Is there a gap in a chain of 3 species with biased exchange?

Each site of an infinite chain has the states |0⟩, |1⟩, |2⟩, and H = Σhᵢ, where hᵢ acts on 2 consecutive sites as 3P₁ + P₂, with orthogonal projectors on
P₁: |02⟩ − 2|20⟩
P₂: |12⟩ − 2|21⟩
Bound Δ, the infimum of the positive spectrum over all finite defects and domain walls between zero-energy states.

All bounds are rounded outwards (lower ones down, upper ones up). The percentage after “at least” comes from the printed bounds, and is rounded down.

The moves conserve the counts N(1) and N(2). Up to period 3, the repeating patterns on which no term acts are 0, 1, 2, 01, 001 and 011.

Upper bounds. H maps a finite defect in such patterns only to other shapes and positions of it, and any positive level among these is at least Δ (z is the Bloch phase per step, tried at ±1). A search of hundreds of defects for low levels gave these examples:
- …000 2 000… only hops, in steps of 1. On it 5H = 15 − 6z − 6z⁻¹. At z = 1 this is 3/5.
- …0101 2 0101… and …1010 2 1010… form a closed class, which travels in steps of 2. On it 5H = [[13,−2−6z⁻¹], [−2−6z,7]]. At z = 1 the lowest level is (10 − √73)/5 ≤ 0.2912.
- …111 2 111… only hops, in steps of 1. On it 5H = 5 − 2z − 2z⁻¹. At z = 1 this is 1/5.

On 3 sites, h₁+h₂ splits the strings on which it acts into connected classes:
002 020 200 (and 1 more with this spectrum): [[3,−6,0], [−6,15,−6], [0,−6,12]]/5, eigenvalues 0, 9/5, 21/5
012 021 201 (and 1 more with this spectrum): [[1,−2,0], [−2,7,−6], [0,−6,12]]/5, characteristic polynomial x(25x² − 100x + 63), eigenvalues 0, (10 − √37)/5, (10 + √37)/5
112 121 211 (and 1 more with this spectrum): [[1,−2,0], [−2,5,−2], [0,−2,4]]/5, eigenvalues 0, 3/5, 7/5

On 4 sites, h₁+h₂+h₃ has these lowest classes:
0112 0121 0211 2011 (and 1 more with this spectrum): [[1,−2,0,0], [−2,5,−2,0], [0,−2,7,−6], [0,0,−6,12]]/5, characteristic polynomial x(25x³ − 125x² + 159x − 51), eigenvalues 0, 0.493, 1.28, 3.22
1112 1121 1211 2111 (and 1 more with this spectrum): [[1,−2,0,0], [−2,5,−2,0], [0,−2,5,−2], [0,0,−2,4]]/5, characteristic polynomial x(x − 1)(25x² − 50x + 17), eigenvalues 0, (5 − 2√2)/5, 1, (5 + 2√2)/5
1122 1212 1221 2112 2121 2211: [[1,−2,0,0,0,0], [−2,6,−2,−2,0,0], [0,−2,5,0,−2,0], [0,−2,0,5,−2,0], [0,0,−2,−2,9,−2], [0,0,0,0,−2,4]]/5, characteristic polynomial x(x − 1)(25x² − 50x + 17)(25x² − 75x + 42), eigenvalues 0, (5 − 2√2)/5, (15 − √57)/10, 1, (5 + 2√2)/5, …

Lower bounds. Let εₘ be the least nonzero level of m consecutive terms with open ends. Terms more than 1 apart commute, so their products are ≥ 0, and ‖h‖ ≤ 3. Squaring the block and adding its translates, as Knabe did, then gives Δ ≥ (mεₘ − 3)/(m − 1), which no length below makes positive. Gosset and Mozgunov's weights j(m + 1 − j) on the terms give (ε₇ − 1/4) at m = 7. A semidefinite program also finds a γ for which H² − γH splits into positive m-term pieces and positive distant products, so Δ ≥ γ.
m | largest matrix | εₘ ≥ | in the class of | Gosset–Mozgunov | unknowns in the program | γ | seconds
2 | 3 | 3/5 | 112 | none | 2 | 0.199999 | 0.01
3 | 6 | 0.4343 | 1112 | none | – | not run | <0.01
4 | 10 | 0.3527 | 11112 | none | – | not run | 0.02
5 | 20 | 0.3071 | 111112 | none | – | not run | 0.04
6 | 35 | 0.2792 | 1111112 | none | – | not run | 0.1
7 | 70 | 0.2608 | 11111112 | 0.0108 | – | not run | 0.3

A short certificate, checked exactly, is M = {h₁,h₂} + ΣᵢΣ_P aᵢ(P) g(P) Pᵢ ≥ 0, where h = Σg(P) P:
projector | g | a₁, a₂ | g − Σa
P₁ | 3 | 3/2, 13/10 | 1/5
P₂ | 1 | 2/5, 2/5 | 1/5
The anticommutators have total weight 1 at distance 1, as in H², and farther terms commute and have products ≥ 0. So the translates of M add up to at most H² − (1/5)H, and Δ ≥ 1/5. On each class of connected states on which a term acts, M is
002 020 200 (and 1 more with this spectrum): [[39,−114,72], [−114,345,−234], [72,−234,180]]/50, characteristic polynomial x(2500x² − 28200x + 9639), eigenvalues 0, 0.353, 10.9
012 021 201: [[4,−20,24], [−20,109,−138], [24,−138,180]]/50, characteristic polynomial x(1250x² − 7325x + 378), eigenvalues 0, 0.0521, 5.81
102 120 210: [[39,−90,24], [−90,208,−56], [24,−56,16]]/50, characteristic polynomial x(1250x² − 6575x + 126), eigenvalues 0, 0.0192, 5.24
112 121 211 (and 1 more with this spectrum): [[2,−6,4], [−6,18,−12], [4,−12,8]]/25, eigenvalues 0 (×2), 28/25

The certificate meets the last defect's level, so Δ = 1/5 exactly. The level ε₇ exceeds Δ by at least 30%.